Extinction rate of a population with splitting and pair annihilation

Each site of an infinite chain is empty (0) or holds a particle (1). Strings of adjacent sites change as follows:
1 → 0 at rate 1
010 → 101 at rate 0.5
11 → 00 at rate 0.25
Bound the gap α above the empty state: the supremum of the rates at which the mean particle number decays exponentially from every finite start.

Bounds are rounded outwards (lower ones down, upper ones up). Percentages come from the printed bounds.

Let [w] count the occurrences of a pattern w, with * for any site, and let a prime denote the expected rate of change. Empty sites can be eliminated, as in [10] = [1] − [11]. Then
[1]′ = −0.5[1] − 1.5[11] + 0.5[111]
[11]′ = −2.25[11] + [1*1] − 1.5[111] − 0.5[1*11] − 0.5[11*1] + [1111]
[1*1]′ = 0.5[1] − [11] − 3[1*1] + [111] + [1**1] − 0.25[1*11] − 0.25[11*1] − [1111] − 0.5[1**11] + 0.5[1*111] − 0.5[11**1] + 0.5[111*1]
[111]′ = −3.5[111] + 0.5[1*11] + 0.5[11*1] − 1.5[1111] − [11*11] + [11111]

Lower bounds. These equations need not close. It is enough to find a combination F, at least a multiple of the particle number, with F′ ≤ −γF in every finite configuration; then α ≥ γ.
- F = [1] has F′ = −0.5[1] − 1.5[11] + 0.5[111]. On the configurations 1, 11, 101, 111, 1001, 1011, 1101, 1111, −F′/F is 0.50, 1.25, 0.50, 1.33, 0.50, 1.00, 1.00, 1.38. In general −F′ − 0.5F = [11] + 0.5[011] ≥ 0, so α ≥ 0.5.
- F = 10[1] − 5[11] − 2[1*1] + 2[111] = 5[1] + 3[01] + 2[001] has F′ = −6[1] − 1.75[11] + [1*1] + 3.5[111] − 2[1**1] + 4[1*11] + 4[11*1] − 6[1111] + [1**11] − [1*111] + [11**1] − 2[11*11] − [111*1] + 2[11111]. On the configurations 1, 11, 101, 111, 1001, 1011, 1101, 1111, −F′/F is 0.60, 0.92, 0.61, 0.85, 0.70, 0.73, 0.73, 0.81. In general −F′ − 0.6F = 0.25[11] + 0.7[011] + [0011] + 0.2[0101] + [1001] + 1.8[1100] + [00011] + [01001] ≥ 0, so α ≥ 0.6.

Upper bounds. Ending the process once its particles span more than 3 sites only speeds the decay. The shapes 1, 11, 101, 111 then have the generator G = [[−1.5,0,0.5,0], [2,−2.25,0,0], [2,0,−3,0], [0.5,2,1,−3.5]]. The vector f = (9, 14, 9, 16) has −Gf = (9, 13.5, 9, 14.5) ≤ 1.00f, so α ≤ 1.00. Widths 2, 4, 6, 9, 12 with f optimized give 1.50, 0.759, 0.665, 0.6467, 0.64493 (the last in 3 s).

An F with F′ ≥ −γF likewise gives α ≤ γ. Linear programs over the patterns up to each length, verified in integers, give:
length | α ≥ | α ≤ | seconds
1 | 0.500 | 1.50 | 0.1
2 | 0.500 | 0.956 | 0.2
3 | 0.609 | 0.794 | 0.2
4 | 0.626 | 0.703 | 0.2
5 | 0.6422 | 0.669 | 0.3
6 | 0.64435 | 0.6546 | 0.7
8 | 0.64472 | 0.6467 | 16

So 0.64472 ≤ α ≤ 0.64493, a width of 0.033% of the upper bound. Counts of single sites reach 78% of the upper bound.